Rotational levels of ⁹Be¹²C⁺ up to J = 80

For the ⁴Σ⁻ state of ⁹Be¹²C⁺, with electron spin ignored, let ρ = r/(1.589 Å) > 0 be the scaled bond length and z = 1 − 1/ρ. At rotational quantum number J, in cm⁻¹,

H_J = 1.297(−d²/dρ² + J(J + 1)/ρ²) + V, V = 240100z² − 126000z³ − 520000z⁴ − 656000z⁵ + 4400000z⁶.

The constant B = 1.297 belongs to the reduced mass 5.1468 u. V was fitted to CCSD(T)/def2-TZVPP energies from 1.32 to 2.06 Å (rms error 20 cm⁻¹ about its unrounded minimum) and made to keep a single well outside that range; the rounded numbers define H_J.

Bound the lowest eigenvalue E(J) for J ≤ 80, and the rotational constant B₀ = 1.297⟨1/ρ²⟩ of the J = 0 state. All claims are about this model, not about experiment.

Bounds, including the coefficients of linear ones, the range of B₀'s percentage change and any figure marked "at least", are rounded outwards (lower ones down, upper ones up). Gaps and percentages come from the printed numbers.

By Sturm's theorem V ≥ 170100z² for all z < 1. The right side is Kratzer's potential, 170100/ρ² − 340200/ρ + 170100. Its 1/ρ² term joins the centrifugal one, leaving a Coulomb problem at any J. With g = 170100/1.297 = 131148.805 and n = ½ + √(g + (J + ½)²),

E(J) ≥ 170100·(1 − g/n²).

At J = 0, n = 362.645074 and E ≥ 469; at J = 80, n = 371.483901 and E ≥ 8445. The curve 167000(z + 0.003)² − 5, also under V and with its own g = 128758.674, gives a lower bound β on the next level when n is raised by 1.

Trial functions ρ^p exp(−bρ) have rational moments. For J = 0 take p = 427.4 and b = 426, so that (854.8 − k)⟨zᵏ⁺¹⟩ = (2.8 − 2k)⟨zᵏ⟩ + k⟨zᵏ⁻¹⟩ and ⟨z⟩ = 0.00328, ⟨z²⟩ = 0.00117430, ⟨z³⟩ = 6.03×10⁻⁶, ⟨z⁴⟩ = 4.113×10⁻⁶, ⟨z⁵⟩ = 3.21×10⁻⁹ and ⟨z⁶⟩ = 2.42×10⁻⁸. The kinetic energy is 1.297·426²/853.8 = 275.679 and ⟨V⟩ = 281.950 − 0.760 − 2.139 − 0.002 + 0.106. The sum ε, rounded up below, is an upper bound, and with the variance σ² Temple's lower bound is ε − σ²/(β − ε).

J | Kratzer's bound | p | b | ε | σ² | β | Temple's bound
0 | 469 | 427.4 | 426 | 554.84 | 169 | 1391 | 554.63
20 | 1009 | 427.4 | 425 | 1095.40 | 176 | 1930 | 1095.18
40 | 2561 | 425.2 | 420 | 2651.52 | 210 | 3477 | 2651.26
60 | 5068 | 423.86 | 414 | 5182.32 | 248 | 5977 | 5182.00
80 | 8445 | 419.2 | 403 | 8621.04 | 323 | 9342 | 8620.58

At J = 80 the gap between the bounds, relative to the rotational energy 8066, is 2.2% with Kratzer's curve (200 ms) and 0.0057% with Temple's (60 ms, given β). Mixing in the powers ρ^(p−2) to ρ^(p+2) gives [8620.92012, 8620.92031], or 2.4×10⁻⁶% (4 ms, given β, p and b), and with ρ^(p−4) to ρ^(p+4) the gap is 1.2×10⁻⁷% (5 ms). Those nine functions give 554.78247 ≤ E(0) ≤ 554.78248, 1095.34031 ≤ E(20) ≤ 1095.34032, 2651.44964 ≤ E(40) ≤ 2651.44965, 5182.23677 ≤ E(60) ≤ 5182.23678 and 8620.92028 ≤ E(80) ≤ 8620.92029.

H_J is linear in λ = J(J + 1), so E is a minimum of linear functions and concave in λ. It lies above the chord from λ = 0 to 6480, and below the line given by the J = 0 trial function, whose ⟨1/ρ²⟩ is 852²/(854.8·853.8). For all 81 values of J at once,

554.78 + 1.24477λ ≤ E(J) ≤ 554.84 + 1.29003λ.

At J = 40 (λ = 1640) this reads 2596.2028 ≤ E ≤ 2670.4892. The chord loses 55 there, against 90 for Kratzer's curve.

B₀ is the slope at λ = 0, so it lies between the slopes of the chords on either side. The operator is just as well defined for the unphysical λ = ±¼. Thirteen functions give E ≥ 554.45997698 at λ = −¼, E ≤ 554.78247982 at 0 and E ≥ 555.10498175 at ¼, so 1.2900077 ≤ B₀ ≤ 1.2900114. Zero-point motion thus changes the rotational constant of ⁹Be¹²C⁺ by −0.5392% to −0.5388%. Dunham's first-order estimate, with ω = 2√(1.297·240100) and a₁ = −126000/240100 − 2, is B + 3B²(1 + a₁)/ω = 1.2901053, too high by at least 9.3×10⁻⁵.

Concavity also makes the rigid rotor E(0) + B₀λ an upper bound. Its certified excess, beside the usual centrifugal estimate (1.297²/240100)λ², is:

J | excess | estimate
20 | [1.2453, 1.2470] | 1.23591
40 | [18.9454, 18.9516] | 18.844
60 | [93.973, 93.988] | 93.853
80 | [293.112, 293.137] | 294.20

At J = 80 the estimate is too high by at least 1.0.

Gaps and ratios use the printed bounds unless stated. Intermediate decimals and uncertified values are each rounded from full precision.